The one-dimensional soft-Coulomb model of [He–He–H]²⁺

Three electrons on a continuous line repel by w(r) = 1/√(r² + 0.5625), in atomic units. Fixed nuclei of charges 2, 2 and 1 at x = −2.5, 0 and 2.5 attract each with v(x) = −2/√((x + 2.5)² + 0.5625) − 2/√(x² + 0.5625) − 1/√((x − 2.5)² + 0.5625). E is the lowest doublet. Nuclear repulsion is not included.

Bounds, including those on v, orbital energies and Onsager's cost, are rounded outwards (lower ones down, upper ones up). Gaps and the percentage recovered come from the printed numbers.

Cutting the line at ±9 with Neumann conditions can only lower E, and v ≥ −0.614 outside. With one, two or three electrons out there, their repulsion dropped and the rest bounded as below, the energy is at least −5.735 − 0.614 = −6.349, −3.214 − 2 × 0.614 = −4.442 or −3 × 0.614 = −1.842. So a lower bound for |x| < 9 holds on the whole line, up to −6.349.

At the nuclei, v(−2.5) = −8/3 − 2/√6.8125 − 1/√25.5625 = −3.631, v(0) = −2/√6.8125 − 8/3 − 1/√6.8125 = −3.816 and v(2.5) = −2/√25.5625 − 2/√6.8125 − 4/3 = −2.495. Inside the cuts, orbitals 1 to 5 have energies of at least −3.214, −2.822, −2.169, −1.753, −1.303. Dropping w gives E ≥ −2 × 3.214 − 2.822 = −9.250.

Onsager: w is positive definite, so the three electrons with countercharges 1.1, 1.2 and 0.4 at −2.5, 0 and 2.5 have energy ≥ 0, self-terms included. In place of their repulsion, v becomes −0.9/√((x + 2.5)² + 0.5625) − 0.8/√(x² + 0.5625) − 0.6/√((x − 2.5)² + 0.5625), at a cost of ½(3 + 1.1² + 1.2² + 0.4²)w(0) + 1.8w(2.5) + 0.44w(5) ≤ 4.650. The new levels inside the cuts give E ≥ −2 × 1.359 − 1.093 − 4.650 = −8.461, recovering 44% of w's effect (about 1.80).

A preliminary trial state gives E ≤ −7.44. Bazley's inequality w ≥ P[P(w + c)⁻¹P]⁻¹P − c holds for any projection P and shift c > 0. If P keeps the orbital products with energy under the cutoff −7.44 + 3c, all others stay at or above −7.44, and a finite matrix gives the bound. Projected singly, the pairs in the orbitals (1,1,2), even or odd under exchange, would trade means for harmonic means:
pair | number | ⟨w⟩ | 1/⟨1/(w + 0.2)⟩ − 0.2
(1,1) even | 1 | 0.815 | 0.699
(1,2) odd | 1.5 | 0.667 − 0.207 ≈ 0.460 | 0.420
(1,2) even | 0.5 | 0.667 + 0.207 ≈ 0.874 | 0.758
First order is about −9.250 + 0.815 + 1.5 × 0.460 + 0.5 × 0.874 ≈ −7.308. The cutoff −6.84 keeps 24 doublets and gives −7.471. The best trial state's main configurations in the first eight orbitals have these uncertified weights.
orbitals | energy | in that matrix's lowest state | in the best trial state
(1,1,2) | −2 × 3.214 − 2.822 = −9.250 | 0.8685 | 0.8512
(1,2,3) | −3.214 − 2.822 − 2.169 = −8.205 | 0.0792 | 0.0862
(1,1,4) | −2 × 3.214 − 1.753 = −8.181 | 0.0312 | 0.0349
(1,1,3) | −2 × 3.214 − 2.169 = −8.597 | 0.0080 | 0.0105
(1,2,2) | −3.214 − 2 × 2.822 = −8.858 | 0.0044 | 0.0037
(1,1,5) | −2 × 3.214 − 1.303 = −7.731 | 0.0019 | 0.0020
(2,2,4) | −2 × 2.822 − 1.753 = −7.397 | 0.0013 | 0.0017
all others | – | 0.0055 | 0.0098

Rayleigh–Ritz with walls at ±9 gives upper bounds, and gaps are relative to w's effect, 1.80.
c | cutoff | Neumann states | lower | upper | gap | time
0.2 | −6.84 | 24 | −7.471 | −7.441 | 1.7% | 50 ms
0.5 | −5.94 | 63 | −7.458 | −7.446 | 0.67% | 60 ms
1 | −4.44 | 189 | −7.4525 | −7.4487 | 0.21% | 90 ms
2 | −1.44 | 817 | −7.45031 | −7.44959 | 0.040% | 0.58 s
At the fixed cutoff −4.44, c = 0.05 gives −7.4578, c = 0.5 gives −7.4540, c = 1 gives −7.4525 and c = 1.1 gives only the omitted states' −4.44 − 3 × 1.1 = −7.74. Altogether −7.45031 ≤ E ≤ −7.44959.

Moving the three nuclei gives:
spacings | nuclear repulsion | that plus E
1.5, 1.5 | 6w(1.5) + 2w(3) = 4.2245 | [−4.6449, −4.6436]
2, 2 | 6w(2) + 2w(4) = 3.3004 | [−4.76312, −4.76225]
2.5, 2.5 | 6w(2.5) + 2w(5) = 2.694358 | [−4.75596, −4.75523]
3, 3 | 6w(3) + 2w(6) = 2.2710 | [−4.7319, −4.7304]
4, 4 | 6w(4) + 2w(8) = 1.7232 | [−4.7037, −4.6997]
So along this path the total has a local minimum between (1.5, 1.5) and (2.5, 2.5).